Pairing of 6 active electrons in shells of a circular disc: quasi-spin bounds

Above nine frozen levels, the model keeps seven levels at ε = 0, 1.8, 2.2, 2.6, 4.5, 4.6, 5.8 (in model units), with room for 2, 2, 2, 2, 2, 2, 2 time-reversed pairs. Of the 6 electrons, one in level 3 and one in level 6 stay unpaired (seniority 2), and their fixed energy 6.8 is left out. With p_j pairs in level j, and S₊ = Σ S_j₊ creating a pair in any state,
H = 3.6 p₂ + 4.4 p₃ + 5.2 p₄ + 9 p₅ + 9.2 p₆ + 11.6 p₇ − G S₊S₋, G = 0.8.
Bound the lowest energy E in this sector.

Bounds are rounded outwards (lower ones down, upper ones up), and the terms that go into them to the safe side. Gaps come from the printed numbers, unless stated otherwise.

Blocking leaves Ω = 2, 2, 1, 2, 2, 1, 2 places for 2 pairs. The levels are quasi-spins 1, 1, 1/2, 1, 1, 1/2, 1, with S_j₊S_j₋ = p_j(Ω_j − p_j + 1). The Fermi sea p = (2, 0, 0, 0, 0, 0, 0) gives E ≤ 0 − 0.8·(2·1) = −1.6. The total quasi-spin is ≤ 6, so its Casimir gives S₊S₋ ≤ 2·11 = 22 and E ≥ 0 − 0.8·22 = −17.6. The state φ that attains 22 fills each level to 1/6, and has energy (1/6)·72.4 − 17.6 ≤ −5.53.

Schur complement. The state φ draws 2 of 12 places without replacement, so its energy variance is (2·10/11)·[615.12/12 − (72.4/12)²] ≤ 27.017. Orthogonal to φ the quasi-spin is ≤ 5, so S₊S₋ ≤ 1·10 and H ≥ 0 − 0.8·10 = −8. With φ's energy rounded down, the lower root of (−5.534 − E)(−8 − E) = 27.017 gives E ≥ −12.11.

Cauchy–Schwarz. With weights w = 0.313, 0.183, 0.084, 0.155, 0.113, 0.056, 0.096 of sum 1, S₊S₋ ≤ Σ S_j₊S_j₋/w_j, so H ≥ Σ f_j(p_j) with convex f_j:
f₁ = −(0.8/0.313) p(3 − p), increments −5.11, 0
f₂ = 3.6 p − (0.8/0.183) p(3 − p), increments −5.14, 3.60
f₃ = 4.4 p − (0.8/0.084) p(2 − p), increments −5.12
f₄ = 5.2 p − (0.8/0.155) p(3 − p), increments −5.12, 5.20
f₅ = 9 p − (0.8/0.113) p(3 − p), increments −5.16, 9.00
f₆ = 9.2 p − (0.8/0.056) p(2 − p), increments −5.09
f₇ = 11.6 p − (0.8/0.096) p(3 − p), increments −5.07, 11.60
The 2 smallest increments end at −5.14 (next: −5.12) and give p = (0, 1, 0, 0, 1, 0, 0), so E ≥ 0 − 5.144 + 0 + 0 − 5.16 + 0 + 0 ≥ −10.31.

Two-level pieces. Write H as a sum of six pieces, each with one step of the spectrum and a share of G, so that E is at least the sum of their minima. With q pairs above level k, a piece is tridiagonal in q, for two quasi-spins that Perron–Frobenius makes maximal.
k | piece | quasi-spins | q | lowest ≥
1 | 3.6 q − 0.384 S₊S₋ | 1, 5 | 0 to 2 | −3.494
2 | 0.8 q − 0.08 S₊S₋ | 2, 4 | 0 to 2 | −0.997
3 | 0.8 q − 0.072 S₊S₋ | 5/2, 7/2 | 0 to 2 | −0.975
4 | 3.8 q − 0.248 S₊S₋ | 7/2, 5/2 | 0 to 2 | −3.836
5 | 0.2 q − 0.008 S₊S₋ | 9/2, 3/2 | 0 to 2 | −0.141
6 | 2.4 q − 0.008 S₊S₋ | 5, 1 | 0 to 2 | −0.145
Piece 1 has diagonal (−0.768, −1.008, 0.288) and off-diagonal −0.384·(√20, 6). Shifted by 3.494, its pivots are 2.73, 1.40, 0.0015 > 0.
Piece 2 has diagonal (−0.48, −0.16, 0.48) and off-diagonal −0.08·(√48, √56). Shifted by 0.997, its pivots are 0.517, 0.243, 0.00090 > 0.
Piece 3 has diagonal (−0.576, −0.064, 0.736) and off-diagonal −0.072·(√56, √60). Shifted by 0.975, its pivots are 0.399, 0.183, 0.015 > 0.
Summing all six, E ≥ −9.59.

Barta. No off-diagonal element of H is positive, so E is at least the least local energy Hψ/ψ of any ψ > 0. With the amplitude Π x_j^p_j on each placement of the 2 pairs, Hψ/ψ = Σ 2ε_j p_j − G[2 + (Σ p_j/x_j)(Σ (Ω_j − p_j) x_j)]. For x = 1, 0.587, 0.537, 0.496, 0.363, 0.357, 0.306, the five lowest of the 26 fillings p and the highest are
(0, 0, 0, 0, 0, 0, 2): 23.2 − 0.8·(2 + 6.536·5.786) ≥ −8.654
(0, 0, 1, 1, 0, 0, 0): 9.6 − 0.8·(2 + 3.87833·5.365) ≥ −8.646
(0, 0, 0, 0, 0, 1, 1): 20.8 − 0.8·(2 + 6.0691·5.735) ≥ −8.646
(0, 1, 1, 0, 0, 0, 0): 8 − 0.8·(2 + 3.5658·5.274) ≥ −8.645
(0, 2, 0, 0, 0, 0, 0): 7.2 − 0.8·(2 + 3.4072·5.224) ≥ −8.640
(1, 0, 0, 0, 0, 0, 1): 11.6 − 0.8·(2 + 4.268·5.092) ≥ −7.387
So E ≥ −8.654.

The projected BCS state (S₁₊ + 0.6 S₂₊ + 0.55 S₃₊ + 0.5 S₄₊ + 0.36 S₅₊ + 0.35 S₆₊ + 0.3 S₇₊)²|blocked⟩/2! has a squared norm of about 7.07, the t² coefficient of (1 + t)² (1 + 0.36 t)² (1 + 0.3025 t) (1 + 0.25 t)² (1 + 0.1296 t)² (1 + 0.1225 t) (1 + 0.09 t)². It has ⟨p⟩ ≈ 0.872, 0.379, 0.162, 0.271, 0.145, 0.0686, 0.102 and, from unrounded values, Σ 2ε_j⟨p_j⟩ ≤ 6.60324 and ⟨S₊S₋⟩ ≥ 18.65058, so E ≤ 6.60324 − 0.8·18.65058 ≤ −8.3172. Barta's least and greatest local energies Hψ/ψ for a converged ψ > 0 (26 components, 20 ms) give −8.3227 ≤ E ≤ −8.3226, with ⟨p⟩ ≈ 0.875, 0.379, 0.160, 0.272, 0.143, 0.0695, 0.101. That upper bound is a gain of 6.7226 on the sea, of which this projected state misses 0.080%.

The column G = 0.8 gives the gap from each lower bound above to −8.3226, as a share of that gain. The other two use their own gains, and retuned, unrounded bounds.
method | G = 0.2 | G = 0.8 | G = 3.2 | time
Casimir | 1920% | 138% | 22% | <1 ms
Schur | 1852% | 56% | 0.54% | <1 ms
Cauchy–Schwarz | 1.4% | 30% | 12% | 40 ms
two-level pieces | 125% | 19% | 0.87% | 0.1 s
Barta | 74% | 4.9% | 0.14% | 20 ms